Free energy of the Ising antiferromagnet in a field on the kagome lattice

The infinite kagome lattice has sites A, B and C in each cell (x,y). The bonds are A–B, A–B(−1,0), A–C, A–C(0,−1), B–C, B–C(1,−1) and their translates, where a bare letter means cell 0. Each site has a spin + or −, and δᵢⱼ is 1 for equal spins and 0 otherwise, while uᵢ is 1 for + and 0 for −. The Boltzmann weight has a factor (2/5)^δᵢⱼ for each bond and (3/2)^uᵢ for each site. Up to a shift of the energy's zero, that is H = −ΣJσᵢσⱼ − hΣσᵢ with βJ = −0.458 and βh = 0.203. Z sums these weights on a box of N sites with free boundaries. Bound p = lim (ln Z)/N, which is −βf per site.

Bounds are rounded outwards (lower ones down, upper ones up). Gaps and percentages come from the printed numbers.

Give the states +, − independent probabilities (7/13, 6/13) on every site. By Gibbs–Bogoliubov, p is at least any state's entropy plus its mean log weight, here 0.6902 + (170/169) ln(2/5) + (7/13) ln(3/2), so p ≥ −0.0132.

Order the sites by y, then x, then letter, and write the weight as a product of one factor W per site, which depends on that site and on a few earlier ones, its shield. Summing over the last site turns its W into a number R(shield), and so on backwards, so each site multiplies Z by between min R and max R. Moving a positive factor from some sites in one W to their translates in another leaves p unchanged, and can make R more even. Each site is numbered 0, and its shield 1, 2, … is the first k of its list.
A: B(−1,0), C(0,−1), C(1,−1), C(−1,0), C(2,−1), C(−2,0), C(3,−1), C(−3,0), C(4,−1), C(−4,0)
B: A, C(1,−1), C(2,−1), C(−1,0), C(3,−1), C(−2,0), C(4,−1), C(−3,0), C(5,−1), C(−4,0)
C: B, A, C(−1,0), C(2,−1), C(−2,0), C(1,−1), C(3,−1), C(−3,0), C(4,−1), C(−4,0)

With nothing moved, only the sites that interact with site 0 matter.
A: W = (2/5)^(δ₀₁ + δ₀₂) · (3/2)^u₀, so R(++) = 6/25 + 1 = 31/25, R(+−) = R(−+) = 3/5 + 2/5 = 1, R(−−) = 3/2 + 4/25 = 83/50.
B: W = (2/5)^(δ₀₁ + δ₀₂) · (3/2)^u₀, so R(++) = 6/25 + 1 = 31/25, R(+−) = R(−+) = 3/5 + 2/5 = 1, R(−−) = 3/2 + 4/25 = 83/50.
C: W = (2/5)^(δ₀₁ + δ₀₂) · (3/2)^u₀, so R(++) = 6/25 + 1 = 31/25, R(+−) = R(−+) = 3/5 + 2/5 = 1, R(−−) = 3/2 + 4/25 = 83/50.
Hence 1 × 1 × 1 ≤ e^(3p) ≤ 83/50 × 83/50 × 83/50, and 0.000 ≤ p ≤ 0.507.

At k = 2, move factors from 1,2 of A to 0,2 of B; 1,2 of C to 0,1 of B; 1 of A to 0 of B; 2 of A to 0 of C; 2 of C to 0 of A and 1 of C to 0 of B.
A: W = (2/5)^(δ₀₁ + δ₀₂) · (3/2)^u₀ · (9/13)^δ₁₂ · (10/9)^(−u₀ + u₁ + u₂), so R(++) = 0.1846 + 0.8547 ≈ 1.039, R(+−) = R(−+) = 0.600 + 0.444 = 1.044, R(−−) = 0.9346 + 0.1108 ≈ 1.045.
B: W = (2/5)^(δ₀₁ + δ₀₂) · (3/2)^u₀ · (13/9)^(δ₀₁ + δ₀₂) · (9/10)^(2u₀), so R(++) = 0.406 + 1 = 1.406, R(+−) = R(−+) = 0.702 + 0.578 = 1.280, R(−−) = 1.215 + 0.334 = 1.549.
C: W = (2/5)^(δ₀₁ + δ₀₂) · (3/2)^u₀ · (9/13)^δ₁₂ · (9/10)^(u₀ − u₁ − u₂), so R(++) = 0.1846 + 0.8547 ≈ 1.039, R(+−) = R(−+) = 0.600 + 0.444 = 1.044, R(−−) = 0.9346 + 0.1108 ≈ 1.045.
Hence, rounding outwards, 1.039 × 1.279 × 1.039 ≤ e^(3p) ≤ 1.046 × 1.549 × 1.046, and 0.107 ≤ p ≤ 0.176.

Next, arbitrary moved factors are optimized for each side separately, the lower one by a local search. The upper bound is then the Markov entropy decomposition, which replaces the entropy per site by that of a site given its shield. Gaps are relative to Δ = p + 0.0204, the gain over uniformly random states, which is 0.155 at the midpoint of the best bounds.
k | shield states | p ≥ | p ≤ | gap/Δ | time
2 | 12 | 0.113 | 0.157 | 28% | 0.09 s
3 | 24 | 0.1305 | 0.1370 | 4.2% | 0.09 s
4 | 48 | 0.1317 | 0.1363 | 3.0% | 0.1 s
5 | 96 | 0.1333 | 0.1350 | 1.1% | 0.2 s
6 | 192 | 0.13405 | 0.13449 | 0.28% | 0.2 s
7 | 384 | 0.13421 | 0.13433 | 0.077% | 0.4 s
8 | 768 | 0.134247 | 0.134293 | 0.030% | 1 s
9 | 1,536 | 0.134263 | 0.134275 | 0.0077% | 6 s
10 | 3,072 | 0.1342668 | 0.1342717 | 0.0032% | 38 s

Adding C(1,−1) for A, C(2,−1) for B and C(−1,0) for C at k = 3 divides the gap by 6.8, while adding C(−1,0) for A, C(−1,0) for B and C(2,−1) for C at k = 4 removes 29% of it. The Bethe approximation, 0.1877, lies 34% of Δ above the best upper bound. At k = 7, the upper bound is 0.507 with nothing moved, 0.3545 with one-site factors, 0.13517 with pairs, 0.13437 with triples and 0.13433 with four-site factors, as with all factors.

The local distribution that attains the k = 10 upper bound has, uncertified, ⟨δᵢⱼ⟩ = 0.369 and ⟨uᵢ⟩ = 0.531, against 0.503 and 0.538 in the product state. With the weight (3/2)^(uᵢ) changed to w^(uᵢ), w = 100/67 gives p ≤ 0.1316245 and w = 603/400 gives p ≤ 0.1369207. As p is convex in ln w, with slope ⟨uᵢ⟩, chords to p ≥ 0.1342668 prove 0.5297 ≤ ⟨uᵢ⟩ ≤ 0.5322, averaged over sites.